Boundary terms in a cluster bound for the Hubbard model with correlated hopping on the hyperhoneycomb lattice at n = 1

Spin-½ electrons move on an infinite three-dimensional lattice with sites A, B, C and D in each cell. Each cell's bonds, with the far end's cell offset in brackets, are of two types:
  α (zigzag chains): A–B, C–D, B–A(1,0,0), D–C(0,1,0), with t = 1, κ = 0.2
  β (between chains): B–C, D–A(0,0,1), with t = 1.5, κ = 0.3
Each site has three bonds.

  H = Σ_bonds [−t T_ij + κ(X_ij + X_ji)] + Σ_sites U d_i,

with T_ij = Σ_σ (c†_iσ c_jσ + h.c.), n_i = n_i↑ + n_i↓, d_i = n_i↑ n_i↓ and X_ij = Σ_σ (c†_iσ c_jσ + h.c.) n_i,−σ. Here U = 8. There is n = 1 electron per site, and e is the ground-state energy per site.

Take the cluster A001 B001 C001 D100 A101, with sites numbered 1 to 5 in that order. Sites are named by position, so B100 is site B of cell (1,0,0). Which equalities between the means of equivalent operators raise its lower bound on e most, once the weights of H's own terms are optimized?

Bounds are rounded outwards (lower ones down, upper ones up). Gaps and percentages come from the printed numbers.

Averaging a ground state over the lattice's symmetries keeps its energy and gives equivalent terms equal means. All sites are equivalent. So if a cluster operator h has the same total coefficient, for each type of term, as one cell of H − μ Σ n_i, then 4e − 4μ = ⟨h⟩, which is at least the lowest level λ of h over all sectors of particle number and Sᶻ. Each bound has its own best μ, and a cluster's means refer to a mixture of the lowest states of h with the right density. The cluster has the bonds α 12 25, β 23 45. Equal weights give
  h = −2(T_12 + T_25) − 1.5(T_23 + T_45) + 6.4(d_1 + d_2 + d_3 + d_4 + d_5) + 0.4(X_12 + X_21 + X_25 + X_52) + 0.3(X_23 + X_32 + X_45 + X_54) − μ[0.8(n_1 + n_2 + n_3 + n_4 + n_5)],
and e ≥ −0.7369 at μ ≈ 2.32. The largest sector has 100 states. Some of the means that should agree are (uncertified)
  d_1 0.068, d_2 0.104, d_3 0.030, d_4 0.051, d_5 0.079;
  T_12 1.140, T_25 0.757;
  X_12 0.584, X_21 0.556, X_25 0.368, X_52 0.376;
  T_23 0.623, T_45 1.075;
  X_23 0.300, X_32 0.319, X_45 0.550, X_54 0.530;
  n_1 1.007, n_2 0.988, n_3 1.003, n_4 1.005, n_5 0.997.
The optimized weights, at μ = 4.97, round to
  h = −1.72 T_12 − 2.28 T_25 − 2.67 T_23 − 0.33 T_45 − 0.03 X_12 + 0.64 X_21 + 0.82 X_25 + 0.17 X_52 + 1.01 X_23 + 0.13 X_32 − 0.01 X_45 + 0.07 X_54 + 0.46 d_1 + 24.19 d_2 + 3.07 d_3 − 0.2 d_4 + 4.48 d_5 − 0.23 n_1 − 15.57 n_2 − 1.65 n_3 + 0.1 n_4 − 2.53 n_5.
With 0, 1, 2, … electrons the lowest levels are about 0.00, −16.60, −20.13, −21.75, −22.046, −22.045, −22.041, −21.75, −20.34, −17.04, −7.76. The proved minimum gives e ≥ [−22.0457 + 4.97 × 4]/4 ≥ −0.5415. A separate certificate, not shown, has less rounded coefficients, and its own minimum over all particle numbers gives −0.5412.

Upper bounds come from trial states. Uncorrelated sites, filled at random so as to minimize just the on-site terms, have energy 0. A Hartree–Fock state (local spins up to 0.46, hardly any net spin) gives e ≤ −0.3303. Separate rods holding 5/6 of the bonds, in matrix-product states of bond dimension 120, give e ≤ −0.3989. A gap is the distance from a lower bound to −0.3989, relative to the energy 0.3989 gained over the uncorrelated sites.

If operators F and G are equivalent in the lattice, a multiple of F − G may be added to h, and the best one forces ⟨F⟩ = ⟨G⟩. We write S_i for the spin at i, Y_ij = Σ_σ (c†_iσ c_jσ + h.c.)(n_i,−σ − n_j,−σ)², S_ij = ½ c†_i σ c_j + h.c. (σ being the Pauli matrices) and R_kij = c†_k↑ c†_k↓ (c_i↓ c_j↑ + c_j↓ c_i↑) + h.c. For the five types of operator whose means disagree most, among simple ones on up to three orbitals, imposing just the most violated relation gives
  S_5·S_24 − S_2·S_13, with mean 0.141: e ≥ −0.5316;
  S_4·S_35 − S_3·S_24, with mean 0.141: e ≥ −0.5348;
  X_13 − X_24, with mean 0.121: e ≥ −0.5283;
  n_4 S_2·S_3 − n_3 S_4·S_5, with mean 0.056: e ≥ −0.5399;
  n_5 S_2·S_3 − n_2 S_4·S_5, with mean 0.056: e ≥ −0.5399.
Each step below makes such trials and keeps the best, reoptimizing all coefficients. An arrow is a translation, and ~ another symmetry.
step | F | G | their sites | ⟨F⟩, ⟨G⟩ before | both after | lower bound | its rise as a share of the starting gap
1 | X_13 | X_24 | A001 C001 ~ B001 D100 | 0.126, 0.005 | 0.042 | −0.5283 | 9.1%
2 | S_5·S_24 | S_2·S_13 | A101 B001 D100 ~ B001 A001 C001 | −0.123, −0.287 | −0.188 | −0.5179 | 7.3%
3 | S_5·S_24 | S_2·S_35 | A101 B001 D100 ~ B001 C001 A101 | −0.188, −0.262 | −0.211 | −0.5134 | 3.2%
4 | T_24 | T_13 | B001 D100 ~ A001 C001 | 0.010, −0.050 | 0.003 | −0.5104 | 2.1%
5 | X_31 | X_42 | C001 A001 ~ D100 B001 | 0.023, −0.043 | −0.014 | −0.5073 | 2.2%
6 | R_524 | R_213 | A101 B001 D100 ~ B001 A001 C001 | 0.095, 0.082 | 0.086 | −0.5045 | 2.0%
7 | X_15 | X_51 | A001 A101 ~ A101 A001 | 0.108, −0.001 | 0.052 | −0.5033 | 0.8%
8 | Y_12 | Y_25 | A001 B001 ~ B001 A101 | 0.415, 0.398 | 0.411 | −0.5011 | 1.5%
9 | Y_45 | Y_23 | D100 A101 ~ B001 C001 | 0.860, 0.832 | 0.826 | −0.5006 | 0.4%
10 | S_3·S_24 | S_4·S_35 | C001 B001 D100 ~ D100 C001 A101 | 0.172, 0.144 | 0.180 | −0.5004 | 0.1%
11 | n_5 S_2·S_3 | n_2 S_4·S_5 | A101 B001 C001 ~ B001 D100 A101 | −0.478, −0.504 | −0.483 | −0.5001 | 0.2%
12 | n_2 T_13 | n_5 T_24 | B001 A001 C001 ~ A101 B001 D100 | −0.083, −0.097 | −0.086 | −0.4988 | 0.9%

At step 3 the largest mismatch, 0.090 between S_4·S_35 and S_3·S_24, would have gained 0.0016, against 0.0045 for the one kept.

Optimizing the weights of H's terms imposes 16 relations and gives −0.5412. Whole families, with P_ij = c†_i↑ c†_i↓ c_j↓ c_j↑ + h.c., add to that:
family | more relations | lower bound | share of that gap closed
+ d_k S_i·S_j | 11 | −0.5173 | 17%
+ P_ij | 4 | −0.5233 | 13%
+ n_i n_j | 4 | −0.5247 | 12%
+ S_k·S_ij | 11 | −0.5248 | 12%
+ R_kij | 11 | −0.5269 | 10%
+ n_i d_j | 12 | −0.5274 | 10%
+ X_ij | 6 | −0.5277 | 9.5%
+ n_k n_i n_j | 3 | −0.5280 | 9.3%
+ S_i·S_j | 4 | −0.5294 | 8.3%
+ n_k S_i·S_j | 11 | −0.5297 | 8.1%
+ d_k T_ij | 11 | −0.5342 | 4.9%
+ n_k T_ij | 11 | −0.5365 | 3.3%
+ Y_ij | 4 | −0.5370 | 3.0%
+ d_i d_j | 4 | −0.5390 | 1.5%
+ the families on up to two orbitals together | 40 | −0.5072 | 24%
+ the families on up to three orbitals together | 109 | −0.4919 | 35%
The first eight families' largest mismatches at the optimized weights are d_1 S_2·S_3 −0.003 against d_2 S_4·S_5 −0.027; P_24 −0.001 against P_13 −0.040; n_2 n_4 0.999 against n_1 n_3 0.960; S_5·S_24 −0.154 against S_2·S_13 −0.295; R_524 0.115 against R_213 0.088; n_2 d_4 0.063 against n_1 d_3 0.043; X_13 0.126 against X_24 0.005; n_2 n_4 n_5 0.904 against n_1 n_2 n_3 0.867.
The family T_ij, with two relations, gains next to nothing alone and has no row. The last row took 12 s from a warm start, and the twelve chosen relations reach 86% of its gain over their starting point.

The gap 0.0930 of the best bound splits among the terms of H by the difference of their uncertified means:
term | coefficient per site | mean in the bound | in the best trial state | part of the gap
d_i | 8 | 0.05992 | 0.04319 | −0.1338
T_ij on α bonds | −1 | 0.51346 | 0.17765 | 0.3358
X_ij on α bonds | 0.4 | 0.25639 | 0.08782 | −0.0674
T_ij on β bonds | −0.75 | 0.93363 | 1.00353 | −0.0524
X_ij on β bonds | 0.3 | 0.46654 | 0.50236 | 0.0107
These approximate parts add up to 0.0929.

Result: −0.4919 ≤ e ≤ −0.3989, a gap of 23%. The lower bound comes from adding the families on up to three orbitals together, by a separate certificate that is not shown. The best mean-field energy found, −0.3303, is too high by 0.0686 to 0.1616.